An electron and a repulsive charge in a disc with a magnetic field and a Robin wall: Temple and Lehmann bounds

In effective atomic units, H = ½(−i∇ + A)² + 1/r acts in the 2D continuum region r < 8, with ∂ψ/∂r = −0.25ψ at r = 8. The vector potential A_φ = 0.025r describes a uniform field B = 0.05. States go as e^(imφ). Enclose E, the second level with m = −1. Levels are counted within that sector.

Bounds, including intermediate ones, are rounded outwards (lower ones down, upper ones up). Gaps and percentages come from the printed numbers.

If E < ρ ≤ E₃, the third level, then (H − E)(H − ρ) ≥ 0. That gives Temple's E ≥ ⟨H⟩ − variance/(ρ − ⟨H⟩) whenever ⟨H⟩ < ρ. Here ½(m/r + A_φ)² = 0.5/r² − 0.025 + 0.0003125r². Since 1/r − 0.025 + 0.0003125r² ≥ 0.12, and the third level without it is at least 0.6004, E₃ ≥ 0.7204. Rounding down, take ρ = 0.72.

Put r = 8x and write the radial function as r f(x). On 0 < x < 1,
  Hf = [−25x f″ − 75f′ + (400 − 80x + 64x³)f]/(3200x).
The measure is x³ dx, and f needs f′(1) = −3f(1). The first four basis functions are
  f₁ = 4 − 3x,  Hf₁ = (73/128)/x − 19/40 + (3/40)x + (2/25)x² − (3/50)x³
  f₂ = 5x − 4x²,  Hf₂ = −(15/128)/x + 7/8 − (5/8)x + (1/10)x² + (1/10)x³ − (2/25)x⁴
  f₃ = 6x² − 5x³,  Hf₃ = −3/8 + (171/128)x − (31/40)x² + (1/8)x³ + (3/25)x⁴ − (1/10)x⁵
  f₄ = 7x³ − 6x⁴,  Hf₄ = −(105/128)x + 2x² − (37/40)x³ + (3/20)x⁴ + (7/50)x⁵ − (3/25)x⁶
i, j | ⟨fᵢ, fⱼ⟩ | ⟨fᵢ, Hfⱼ⟩ | ⟨Hfᵢ, Hfⱼ⟩
1, 1 | 7/10 | 15451/89600 | ≈0.0495122438
1, 2 | 23/42 | 33401/268800 | ≈0.0281619941
2, 2 | 19/42 | 412399/4032000 | ≈0.0232200569
1, 3 | 25/56 | 7771/80640 | ≈0.0194704364
2, 3 | 193/504 | 1916377/22176000 | ≈0.0195622396
3, 3 | 1/3 | 6892313/88704000 | ≈0.0189413275
1, 4 | 3/8 | 347497/4435200 | ≈0.0148198041
2, 4 | 119/360 | 330833/4435200 | ≈0.0169686845
3, 4 | 97/330 | 2316019/32947200 | ≈0.0181907647
4, 4 | 29/110 | 276847/4193280 | ≈0.0189057300

The 2×2 secular equation ε² − 0.805337ε + 0.130952 ≈ 0 has roots 0.22607 and 0.57928 (rounded up), so E ≤ 0.57928. Lehmann's vector, which maximizes the Temple bound, is near
  f = f₁ + f₂ = 4 + 2x − 4x²,
  Hf = (29/64)/x + 2/5 − (11/20)x + (9/50)x² + (1/25)x³ − (2/25)x⁴,
with ⟨H⟩ ≈ 0.23280 and variance 0.003223. Subtracting 0.003223/0.4872 ≈ 0.00662 gives E ≥ 0.22618.
The 3×3 secular equation ε³ − 1.832378ε² + 0.9222808ε − 0.1264036 ≈ 0 has roots 0.22607, 0.51006 and 1.0963 (rounded up), so E ≤ 0.51006. Lehmann's vector is near
  f = f₁ + 9f₂ − 12f₃ = 4 + 42x − 108x² + 60x³,
  Hf = −(31/64)/x + 119/10 − (3453/160)x + (257/25)x² − (33/50)x³ − (54/25)x⁴ + (6/5)x⁵,
with ⟨H⟩ ≈ 0.51028 and variance 0.006101. Subtracting 0.006101/0.2097 ≈ 0.02909 gives E ≥ 0.4811.
The 4×4 secular equation ε⁴ − 3.535423ε³ + 3.922480ε² − 1.607025ε + 0.2010162 ≈ 0 has roots 0.22592, 0.50792, 0.94212 and 1.8595 (rounded up), so E ≤ 0.50792. Lehmann's vector is near
  f = f₁ + 14f₂ − 24f₃ + 7f₄ = 4 + 67x − 200x² + 169x³ − 42x⁴,
  Hf = −(137/128)/x + 831/40 − (29747/640)x + (852/25)x² − (1627/200)x³ − (59/20)x⁴ + (169/50)x⁵ − (21/25)x⁶,
with ⟨H⟩ ≈ 0.51117 and variance 0.004527. Subtracting 0.004527/0.2088 ≈ 0.02168 gives E ≥ 0.4894.

More polynomials close the gap, which is given relative to Δ = E₃ − E ≈ 0.406:
functions | Ritz upper | Temple with Ritz's vector | Lehmann lower | gap/Δ | seconds
2 | 0.58 | 0.02 | 0.22 | 0.89 | 0.002
3 | 0.511 | 0.480 | 0.481 | 0.074 | 0.003
4 | 0.508 | 0.478 | 0.490 | 0.044 | 0.004
5 | 0.50555 | 0.50503 | 0.50520 | 8.6e-4 | 0.005
7 | 0.5055285 | 0.5055244 | 0.5055262 | 5.7e-6 | 0.008
9 | 0.5055283525 | 0.5055283344 | 0.5055283438 | 2.1e-8 | 0.01

The lower bound that each floor gives, with four functions (the last is min Hψ/ψ for a polynomial with two nodes):
floor | ρ | Lehmann
potential's minimum | 0.7204 | 0.4902
local energy | 0.911 | 0.5011
At ρ = 0.72, raising the lower bound from 0.490 to 0.5055283438 closes 86% of the 4-function gap.

Local-energy bounds on the lowest level at five values of m:
m | lower | upper
1 | 0.27591 | 0.27592
0 | 0.23482 | 0.23483
−1 | 0.22591 | 0.22592
−2 | 0.24479 | 0.24480
−3 | 0.28622 | 0.28623
So E lies above the lowest levels of m = 1, 0, −1, −2 and −3.